Inner projections for two electrons on a 4-sphere, with screened Coulomb repulsion

Two electrons on the surface of a 4-sphere in ℝ⁵ have H = −½(∇₁² + ∇₂²) + V, with V = 3/(0.25r + r³) along the chord r, for unit radius. E is the second level of symmetry ¹P°, whose states are functions of r times z₁ + z₂.

Bounds are rounded outwards (lower ones down, upper ones up). Gaps come from the printed numbers.

Write the state as f(r) times the free state with orbital momenta 0 and 1. On f, H = 2 + K + V, and means ⟨…⟩ have the weight r³(4 − r²)² on [0, 2]. Here Krᵏ = ¼k(k + 8) rᵏ − k(k + 2) rᵏ⁻², so Kr = −3/r + (9/4)r, Kr² = −8 + 5r² and Kr³ = −15r + (33/4)r³. Its levels are 0, 5, 12, 21, … ⟨Krᵏ⟩ = 0 and ⟨r⟩ = 128/105 give ⟨r⁻¹⟩ = 32/35, ⟨r²⟩ = 8/5, ⟨r³⟩ = 512/231, ⟨r⁴⟩ = 16/5, ⟨r⁵⟩ = 2048/429, ⟨r⁶⟩ = 256/35, ⟨r⁷⟩ = 8192/715, ⟨r⁸⟩ = 128/7 and ⟨r⁹⟩ = 32768/1105.

Schwarz's inequality gives V ≥ |g⟩⟨g|/⟨g²/V⟩ for any g. Choosing g = (K − ε)f makes this weaker repulsion solvable: it lifts as many of K's levels above ε as the quadratic form G = ⟨fg⟩ + ⟨g²/V⟩ has negative directions. Try f = 1 − (5/8)r², with Kf = 5 − (25/8)r² and 1/V = (0.25r + r³)/3:
⟨f²⟩ = ⟨1 − (5/4)r² + (25/64)r⁴⟩ = 1 − 2 + 5/4 = 1/4
⟨(0.25r + r³)f²⟩ = ⟨(1/4)r + (11/16)r³ − (295/256)r⁵ + (25/64)r⁷⟩ = 32/105 + 32/21 − 2360/429 + 640/143 = 1096/1365.
So G = (1096/4095)(ε − 5)² − (1/4)(ε − 5), negative from 5.000 to 5.934. Hence E − 2 ≥ 5.934.

At ε = 7.748, one of two levels must be lifted:
f = 0.0053 + r − 0.019r² − 0.49r³
g = −3/r + 0.1109356 + 1.852r + 0.052212r² − 0.24598r³
⟨fg⟩ ≈ −0.4831087
⟨g²/V⟩ ≈ 0.4830918.
G ≈ −0.0000169 < 0, so E − 2 ≥ 7.748. Bazley's projection on 2, 3, 4, 8 and 16 of K's eigenfunctions gives 6.543, 7.416, 7.653, 7.7502 and 7.75361.

Building f from the first n of 1, r, r², …, with Rayleigh–Ritz in the same, encloses E − 2. Gaps are relative to V's shift of this level, about 2.75.
n | lower | upper | gap | time
3 | 7.46 | 7.85 | 14% | 50 ms
4 | 7.7480 | 7.7551 | 0.26% | 20 ms
6 | 7.753848 | 7.753896 | 0.0017% | 30 ms
8 | 7.7538869 | 7.7538939 | 0.00025% | 40 ms
12 | 7.7538932589 | 7.7538932665 | 2.8×10⁻⁷% | 80 ms
So 9.7538932589 ≤ E ≤ 9.7538932665.